A moment hierarchy for spins 5/2 on a ring of 9 with third-neighbour bonds

All 9 sites have spin s = 5/2. H = Σ J Sᵢ·Sⱼ over 18 bonds:
J = 1 on the path 1–2–…–9, 1–4, 1–7, 1–9, 2–5, 2–8, 3–6, 3–9, 4–7, 5–8, 6–9
It has 1.0×10⁷ states and 18 site symmetries. Enclose its ground-state energy E₀.

Bounds are rounded outwards (lower ones down, upper ones up), and μ is rounded up. Gaps and percentages come from the printed bounds.

Luttinger–Tisza. The matrix J has det(x − J) = (x − 1)²(x − 4)(x³ + 3x² − 1)². Its lowest eigenvalue is about −2.8794 (2-fold), so J + μ ⪰ 0 for μ = 2.88. Then H + ½Σ μSᵢ² is a sum of squares, and E₀ ≥ −½Σ μ s(s+1) = −½(9×2.88×8.75) ≥ −113.400. With s² instead, unentangled states have ⟨H⟩ ≥ −81.000.

Or split H into solvable pieces and their symmetry images, and add up the minima. S(A) sums the spins on the sites A:
  0.5 S₁·S(2,9) ≥ −0.5×(5/2)×(5 + 1) = −7.5 [9 images]
  0.5 S(1,4,7)² ≥ 0.5×(1/2)×(3/2) = 0.375; likewise S(2,5,8)² and S(3,6,9)²
Pairs in several pieces get their full J: 2×0.5 = 1 on 1–2 (and pairs equivalent by symmetry). Subtract the squares' s(s+1) terms, 4.5×8.75 = 39.375. So E₀ ≥ −9×7.5 + 3×0.375 − 39.375 = −105.75. Luttinger–Tisza's optimum would make 0.5 S₁·S(2,9) ≈ −8.22, below its minimum.

From above, couple spins of sizes a and b to c (a ⊗ b → c), step by step. In a coupled state Sᵢ acts as gᵢS(A) (projection theorem), with g = 1 at first. Joining A to B adds the energy K times the product S(A)·S(B), where K = Σ J gᵢgⱼ over the bonds between them:
  Align S(1,8) to 5: g = 1/2.
  Align S(2,4) to 5: g = 1/2.
  Align S(5,7) to 5: g = 1/2.
  S(5,7) with S₆, 5 ⊗ 5/2 → 5/2: product (8.75 − 30 − 8.75)/2 = −15, K = 2×1×(1/2) = 1, energy −15; g scales by (30 − 15)/8.75 = 12/7 and −5/7.
  S(2,4) with S₃, 5 ⊗ 5/2 → 5/2: product (8.75 − 30 − 8.75)/2 = −15, K = 2×1×(1/2) = 1, energy −15; g scales by (30 − 15)/8.75 = 12/7 and −5/7.
  S(2,3,4) with S(5,6,7), 5/2 ⊗ 5/2 → 3: product (12 − 8.75 − 8.75)/2 = −2.75, K = 3×1×(6/7)×(6/7) + 1×(−5/7)×(−5/7) = 19/7, energy −209/28; g scales by 1/2 and 1/2.
  S(2…7) with S₉, 3 ⊗ 5/2 → 11/2: product (35.75 − 12 − 8.75)/2 = 7.5, K = 2×1×(−5/14) = −5/7, energy −75/14; g scales by (12 + 7.5)/35.75 = 6/11 and 5/11.
  S(1,8) with S(2…7,9), 5 ⊗ 11/2 → 1/2: product (0.75 − 30 − 35.75)/2 = −32.5, K = 6×1×(18/77)×(1/2) + 2×1×(5/11)×(1/2) = 89/77, energy −5785/154.
So E₀ ≤ −2×15 − 209/28 − 75/14 − 5785/154 = −3537/44, with S = 1/2.

Matrix-product states of spin 1/2 keeping 10, 30, 100 and 285 multiplets (2 s) certify E₀ ≤ −87.633, −91.740, −91.816 and −91.817. From below, minimize ⟨H⟩ over moments that obey ⟨O†O⟩ ≥ 0 for O in a growing span of operators, and two commutator conditions that any ground state meets. Quadratics are Sᵢ·Sⱼ, Sᵢ×Sⱼ and the symmetric traceless tensors SᵢᵃSⱼᵇ (also with i = j). Gaps are relative to the best trial energy, −91.817:
  the identity and the 9 spins, which is Luttinger–Tisza with the best μ (4 moments, <0.1 s): E₀ ≥ −113.376, gap 23%
  + quadratics on the 18 bonds (40 moments, <0.1 s): E₀ ≥ −94.111, gap 2.5%
  + quadratics on all 36 pairs (54 moments, <0.1 s): E₀ ≥ −93.356, gap 1.7%
  + ⟨[H, Sᵢ·Sⱼ×Sₖ]⟩ = 0 (54 moments, <0.1 s): E₀ ≥ −93.314, gap 1.6%
  + ⟨[O†, [H, O]]⟩ ≥ 0 (54 moments, 0.2 s): E₀ ≥ −93.021, gap 1.3%
  + Sᵢ(Sⱼ·Sₖ) and Sᵢ·Sⱼ×Sₖ on connected sites (414 moments, 0.7 s): E₀ ≥ −92.213, gap 0.43%
So −10.2459 ≤ E₀/9 ≤ −10.2018. Entanglement gains at least −81 + 91.817 = 10.817, and the enclosure's width, 0.396, is 3.7% of that.

The quadratics gain 20.02 in reaching −93.356. That bound falls to −94.953 (8% of the gain lost) without Sᵢ·Sⱼ, falls to −109.186 (79% of the gain lost) without Sᵢ×Sⱼ and falls to −93.388 (under 1% of the gain lost) without the tensors.

Uncertified mean ⟨Sᵢ·Sⱼ⟩ in the last relaxation (trial state in brackets):
  distance 1: −6.70 (−6.67) on 9 pairs like 1–2, −3.55 (−3.53) on 9 pairs like 1–4
  distance 2: 4.77 (4.77) on 9 pairs like 1–3, 1.10 (1.10) on 9 pairs like 1–5
The pieces' gap of 15% arises as the trial state's unrounded correlations give 0.5 S₁·S(2,9) ≈ −6.67 against −7.5 and 0.5 S(1,4,7)² ≈ 2.5 against 0.375.

With ⟨H⟩ at most the trial energy, quadratics and commutators certify that in any ground state ⟨Sᵢ·Sⱼ⟩, averaged over the 9 pairs like 1–4, is in [−3.71, −3.41], out of [−8.75, 6.25]. Likewise S(S+1) ≤ 3.4, so the total spin is 1/2.